Two equal rooms joined by two doors

The hard box 0 < x < 8, 0 < y < 8 has a thin hard wall at x = 4, open for 0 < y < 1 and 4 < y < 6. Bound the lowest levels of the continuum −∇².

Bounds, including those on the lowest level's shift, are rounded outwards (lower ones down, upper ones up). Gaps and the shift come from the printed numbers.

Without the wall, the first levels are π²/32 = 0.3084 and 5π²/64 = 0.77106. With the doors shut, the first is 5π²/64 = 0.77106. At energy E, the mode sin qy with q = mπ/8 has κ = √(q² − E), and with unit value at the wall and zero at both ends, its slope drops there by D = 2κ coth 4κ.

Weinstein's method lowers the levels by relaxing ψ = 0 on the wall to the single condition ∫gψ dy = 0. Take g = 1 on (1.25, 3.75), 6 on (3.75, 4), 5 on (6, 6.25) and 1 on (6.25, 8), so that G = ∫g sin qy dy = [cos(5q/4) + 5 cos(15q/4) − 6 cos(4q) + 5 cos(6q) − 4 cos(25q/4) − cos(8q)]/q. At E = 0.628:

m | κ | D | G | G²/D ≤
1 | 0.68832i | −3.365 | 4.9109 | −7.166
2 | 0.1056i | 0.4699 | −0.164 | 0.058
3 | 0.8717 | 1.747 | 1.101 | 0.694
4 | 1.3562 | 2.713 | −2.590 | 2.473
5 | 1.7965 | 3.593 | 1.167 | 0.380
6 | 2.219 | 4.438 | 0.885 | 0.177
7 | 2.632 | 5.264 | −2.282 | 0.990
8 | 3.040 | 6.080 | −0.637 | 0.067
9 | 3.4443 | 6.889 | 1.420 | 0.293
10 | 3.846 | 7.692 | −0.231 | 0.007

The later terms add at most 2.012, for a total of at most −0.015. A negative total means that the constraint removes the one level below E, so λ₁ ≥ 0.628. From above, let ψ solve −∇²ψ = Eψ in each room. Across the doors it is piecewise linear, with 0 at the ends and 0 at 0.5, 6 at 4.5, 6 at 5 and 5 at 5.5. Its transform is F = [−12 sin(4q) + 12 sin(9q/2) + 2 sin(5q) + 8 sin(11q/2) − 10 sin(6q)]/q². At E = 0.671:

m | κ | D | F | F²D ≤
1 | 0.718879i | −5.275 | 7.768 | −318.3
2 | 0.2327i | 0.3465 | −5.508 | 10.6
3 | 0.8467 | 1.697 | −3.065 | 16.0
4 | 1.3403 | 2.681 | 6.542 | 114.8
5 | 1.7845 | 3.569 | −1.783 | 11.4
6 | 2.209 | 4.418 | −3.502 | 54.2
7 | 2.624 | 5.248 | 3.047 | 48.8
8 | 3.033 | 6.066 | 0.405 | 1.0
9 | 3.438 | 6.876 | −1.5063 | 15.7
10 | 3.8406 | 7.681 | 0.220 | 0.4

The later terms add at most 42.0, for a total of at most −3.4. This has the sign of ∫|∇ψ|² − Eψ², so λ₁ ≤ 0.671. With several functions of each kind the sums become matrices, whose negative eigenvalues count the levels. The first row below starts afresh, with a constant g on each piece of wall and a single hat function in each door, and later rows subdivide these, most finely near the wall's tips. Levels that the first row already fixes to within 0.05% are left out.

functions g, ψ | λ₁ | λ₃ | λ₅ | λ₁'s gap/shift | time
2, 2 | 0.570 to 0.687 | 1.103 to 1.187 | 1.63 to 1.97 | 101% | 0.1 s
10, 7 | 0.648 to 0.662 | 1.164 to 1.173 | 1.913 to 1.935 | 12% | 0.1 s
19, 14 | 0.6534 to 0.6570 | 1.167 to 1.170 | 1.922 to 1.928 | 3.1% | 0.2 s
38, 31 | 0.65498 to 0.65530 | 1.168 to 1.169 | 1.925 to 1.926 | 0.28% | 0.4 s

The shift of λ₁ from the shut room is 0.1157 to 0.1161, and the table divides by the first. This shift is also the splitting from the lowest odd state, since that ignores the doors.